Second-order bounds on the occupation of π₅ in 2-picoline

2-Picoline, C₆H₇N, has the SMILES Cc1ccccn1, whose order numbers its heavy atoms. Its heavy atoms are held planar, with these (x, y, z) in Å and their images under x → −x: C1 (0, −0.18, 2.22), C2 (0, −0.14, 0.72), C3 (0, 1.08, 0.02), C4 (0, 1.08, −1.37), C5 (0, −0.15, −2.04), C6 (0, −1.31, −1.27), N7 (0, −1.32, 0.07), H on C1 (0, −1.22, 2.56), H on C1 (−0.88, 0.32, 2.64). The other hydrogens lie on the outer bisectors, with C–H = 1.09 Å. π means odd in x. Ĥ is the Coulomb Hamiltonian of 8 π electrons (42 more are frozen) in 8 orbitals: π₁² π₂² π₃² π₄² of Hartree–Fock (RHF) in cc-pVDZ, and the 4 virtual π combinations closest to the STO-3G space. Its rounded integrals define a finite-basis problem, not the continuum one. Energies are in Eh, with totals counted from E(RHF) = −285.757 Eh. The Fock levels are π₁ −0.582 (38% on C1), π₂ −0.513, π₃ −0.376 (34% on C4), π₄ −0.332 (28% on C5), π₅ 0.214 (33% on C4), π₆ 0.230 (31% on C6), π₇ 0.443 (19% each on C4 and C5) and π₈ 0.658. Percentages are uncertified weights of orbitals on atoms and, below, of vectors in excitations i → a of the RHF determinant (only the largest are listed).

ψ is the lowest of 1764 ¹A′ states (in Cs), and A is the occupation of π₅, the number of electrons in that orbital. Operators are projected on these states. Enclose ⟨A⟩ in ψ with a width quadratic in the error of the trial states φ: configuration interaction truncated by excitation rank. A sharp floor under the second level may be used. Bounds are rounded outwards. Widths are taken from the printed bounds; other table entries, intermediate steps and diagnostics use unrounded values.

As exceptions, shares of the width and ratios quoted in the text come from the printed numbers. The bound s on the sine of φ's angle to ψ is rounded up.

The one-electron matrix of A has the rounded eigenvalues 0 (×7), 1. Filling the unrounded ones from either end with 4 pairs gives A₋ = 0 ≤ A ≤ A₊ = 2. The second ¹A′ level (45% π₄ → π₅), rounded down, is β = 0.162. A verified Cholesky factorization of Ĥ − β plus a rank-one term proves that only ψ lies below it (this step needs the whole matrix, and is not timed below). Let E and a be the means in φ, r = (Ĥ − E)φ, σ = ‖r‖ and f = (A − a)φ. By Temple and Eckart, the sine of φ's angle to ψ is at most s = σ/√(σ² + (β − E)²).

For x ⊥ φ, subtracting [Ĥ, |x⟩⟨φ| − |φ⟩⟨x|] from A leaves ⟨A⟩ unchanged since ψ is an eigenstate (the hypervirial theorem). In φ, the mean becomes a′ = a − 2⟨r, x⟩ and the spread ρ = ‖f − Kx‖, where K is Ĥ − E projected off φ. Splitting ψ along and across φ then puts ⟨A⟩ between a′ ∓ 2sρ + s²(A∓ − a′ ∓ 2σ‖x‖), and solving Kx ≈ f removes the term linear in s.

CISDTQ5 has E = −0.0779 and σ = 0.01380, so s = 0.01380/√(0.01380² + 0.2399²) ≈ 0.0575. It has a = 0.08264, ‖f‖ = 0.3468 and ⟨r, f⟩ = 0. On f, K has mean 0.73048 and root mean square 0.76756, so the best multiple is x = (0.73048/0.76756²) f = 1.24 f, with ρ = 0.3468×√(1 − (0.73048/0.76756)²) ≈ 0.106. With x minimizing ρ among m vectors f, Kf, …:
m | ms | ρ | ‖x‖ | a′ | 2sρ | lower | upper
0 | – | 0.347 | 0 | 0.08264 | 0.0398 | 0.042 | 0.129
1 | 7 | 0.106 | 0.430 | 0.08264 | 0.0122 | 0.070 | 0.102
2 | 17 | 0.0543 | 0.496 | 0.08309 | 0.00624 | 0.076 | 0.096
4 | 26 | 0.0173 | 0.532 | 0.08284 | 0.00199 | 0.080 | 0.092
8 | 39 | 0.00164 | 0.541 | 0.08288 | 0.000188 | 0.0823 | 0.0895
16 | 58 | 2.49×10⁻⁵ | 0.541 | 0.08288 | 2.86×10⁻⁶ | 0.0825 | 0.0893

At m = 8 the bounds are 0.08288 − 0.000188 − 0.00330×(0.083 + 0.015) and 0.08288 + 0.000188 + 0.00330×(1.917 + 0.015). The two terms in ρ are then 5.2% of the width, against 91% at m = 0. The last x is 45% π₃² → π₅², 15% π₃ π₄ → π₅ π₆ and 5.5% π₃ π₄ → π₅², and its largest contributions to a′ − a are 6.1×10⁻⁵ (π₂² π₃² π₄² → π₅² π₆² π₇²), 3.5×10⁻⁵ (π₁ π₂ π₃² π₄² → π₅² π₆² π₇²) and 1.9×10⁻⁵ (π₁² π₂ π₃² π₄ → π₅² π₆ π₇ π₈²).

Diagonalization gives 0.082919, from which these errors are counted. Each row uses the first m within 15% of its best width, and the last column divides its width by 0.0829, the distance from RHF's 0 to the uncertified true 0.0829 (A₋ or A₊ marks a bound no better than that):
φ | dimension | σ | s | error of a | of the last a′ | width at m = 0 | m used | lower | upper | relative width
RHF | 1 | 0.261 | 0.850 | −0.083 | −0.083 | 1.5 | 0 | A₋ | 1.5 | 18
CISD | 153 | 0.0903 | 0.360 | −0.016 | −0.0051 | 0.55 | 4 | 0.04 | 0.35 | 3.7
CISDT | 569 | 0.0838 | 0.335 | −0.012 | −0.0039 | 0.51 | 4 | 0.04 | 0.32 | 3.4
CISDTQ | 1195 | 0.0156 | 0.0648 | −0.00036 | −5.1×10⁻⁵ | 0.099 | 8 | 0.0822 | 0.0913 | 0.11
CISDTQ5 | 1611 | 0.0138 | 0.0575 | −0.00028 | −4.2×10⁻⁵ | 0.087 | 8 | 0.0823 | 0.0895 | 0.087
CISDTQ56 | 1747 | 0.00112 | 0.00468 | −1.5×10⁻⁶ | −1.4×10⁻⁷ | 0.0067 | 16 | 0.082916 | 0.082961 | 0.00054

For RHF the commutator gains less than 15%. From CISD to CISDTQ56, s falls 77-fold, the plain width 82-fold and the corrected one 6900-fold. The largest changes of occupation from RHF are π₃ −0.078, π₄ −0.078, π₅ +0.083, π₆ +0.078 and π₇ +0.033 (uncertified).

Changing C1–C2 from 1.50 Å (moving its two sides rigidly), with new orbitals, CISDTQ56 gives:
C1–C2 | RHF | range | s | m | ρ | a′ | lower | upper
1.30 Å | 0 | [0, 2] | 0.0047 | 16 | 3.4×10⁻⁵ | 0.081125 | 0.081122 | 0.081167
1.70 Å | 0 | [0, 2] | 0.0047 | 16 | 1.0×10⁻⁵ | 0.083842 | 0.083839 | 0.083885
1.80 Å | 0 | [0, 2] | 0.0047 | 16 | 8.6×10⁻⁶ | 0.084152 | 0.084149 | 0.084195

So ⟨A⟩ rises at each step from 1.30 Å to 1.80 Å.